Quantum energy of scalar vibrations on the bisected hexagonal lattice with two types of bond at T = 1/4

The infinite bisected hexagonal lattice has sites A to F in each cell (r₁,r₂). With a bare letter meaning cell 0, the bonds of type 1 are the translates of A–B, A–C, A–E, A–E(0,−1), A–E(1,−1), A–F(0,−1), B–D(−1,0), C–D, D–E, D–E(1,0), D–E(1,−1) and D–F; those of type 2 are the translates of B–E, B–E(0,−1), C–E, C–E(1,−1), E–F and E–F(−1,0). Each site has one displacement u, with mass 1 on A, D, E and 4 on B, C, F. Bonds have energy ½κ(u − u′)², with κ = 2 on type 1 and 1 on type 2. With ħ and Boltzmann's constant 1, bound W, the excess of the quantum over the classical mean energy per mode.

Bounds are rounded outwards (lower ones down, upper ones up), and the gaps between them come from the printed numbers.

W is the mean of g = T(y coth y − 1), y = 2√x, over the eigenvalues x = ω² of D, the matrix of force constants with each row divided by the mass of its site. As a sum of 2Tx/(x + ν²) over Matsubara frequencies ν, g(x) has derivatives of alternating sign. The absolute entries of D map the site weights (3, 1, 1, 3, 6, 1) to (78, 15/2, 15/2, 78, 150, 15/2), at most 26 times as much, so x ≤ 26.

Each of the two sites A and D has three springs of 2 to mass 4 and three springs of 2 to mass 1, so Dᵢᵢ = 12 and (D²)ᵢᵢ = 12² + 3×1 + 3×4 = 159.
Each of the three sites B, C and F has two springs of 2 to mass 1 and two springs of 1 to mass 1, so Dᵢᵢ = 3/2 and (D²)ᵢᵢ = (3/2)² + 2×1 + 2×1/4 = 19/4.
Site E has six springs of 2 to mass 1 and six springs of 1 to mass 4, so Dᵢᵢ = 18 and (D²)ᵢᵢ = 18² + 6×4 + 6×1/4 = 699/2.

For k = 0, 1, …, the moments mₖ = ⟨xᵏ⟩ begin 1, 31/4, 909/8, 31245/16, 1161781/32, 45551531/64, 1851514227/128. The means of (26 − x)xᵏ begin 73/4, 703/8, 16023/16, 462959/32, 14861081/64, 517165385/128.

A Gauss, Radau or Lobatto rule replaces the spectrum by a few weighted nodes with the same moments up to order K, fixing none, one or both ends of x's range as nodes. The others are the roots of a polynomial that is orthogonal under the weight which vanishes at those ends. The rule integrates a Hermite interpolant of g, whose remainder has one sign, so rules with a node at 0 give lower bounds and the others upper bounds.
K = 1: Lobatto gives (73/104) g(0) + (31/104) g(26), so W ≥ 0.685.
   Gauss gives g(31/4), so W ≤ 1.142.
K = 2: Radau gives (857/1818) g(0) + (961/1818) g(909/62), so W ≥ 0.879.
   Radau gives 0.8615 g(703/146) + (857/6186) g(26) ≈ 0.730 + 0.319, so W ≤ 1.049.
K = 3: Lobatto gives 0.40535 g(0) + 0.52801 g(11.40) + 0.066644 g(26) ≈ 0 + 0.759 + 0.153, so W ≥ 0.912.
   Gauss, from the roots of 1714x² − 34311x + 71157, gives 0.6475 g(2.350) + 0.3525 g(17.67) ≈ 0.337 + 0.653, so W ≤ 0.990.
K = 4: Radau, from the roots of 142314x² − 3806753x + 19952226, gives 0.3318 g(0) + 0.4295 g(7.155) + 0.2387 g(19.59) ≈ 0 + 0.4671 + 0.4686, so W ≥ 0.935.
   Radau, from the roots of 675470x² − 11265919x + 17180912, gives 0.5747 g(1.698) + 0.3887 g(14.98) + 0.03660 g(26) ≈ 0.2349 + 0.6550 + 0.0842, so W ≤ 0.975.

Gaps are relative to the last row's midpoint, W ≈ 0.963, and some odd K are skipped.
K | W ≥ | W ≤ | gap/W
5 | 0.944 | 0.966 | 2.3%
6 | 0.9586 | 0.9642 | 0.58%
7 | 0.9615 | 0.9638 | 0.24%
8 | 0.96261 | 0.96357 | 0.10%
10 | 0.96297 | 0.96325 | 0.029%
12 | 0.963021 | 0.963085 | 0.0066%
14 | 0.963056 | 0.963068 | 0.0012%
16 | 0.9630619 | 0.9630650 | 0.00032%
18 | 0.96306288 | 0.96306377 | 9.2×10⁻⁵%
These rules and 20 exact moments took 0.3 s. The Wigner–Kirkwood series begins 31/12 − 101/10 + 4166/63 − 2323562/4725 ≈ −433.1, with growing terms. At K = 8, knowing only x ≤ 52 gives W ≤ 0.96368, and having no ceiling W ≤ 0.96376, which multiply the gap by 1.1 and 1.2.

Taking diagonal elements on F alone, with moments 1, 3/2, 19/4, 287/8, 6013/16, 138417/32, …, bounds its kinetic energy per coordinate: 0.297446448 ≤ ⟨p²/2m⟩ ≤ 0.297446515, where classically it is 1/8.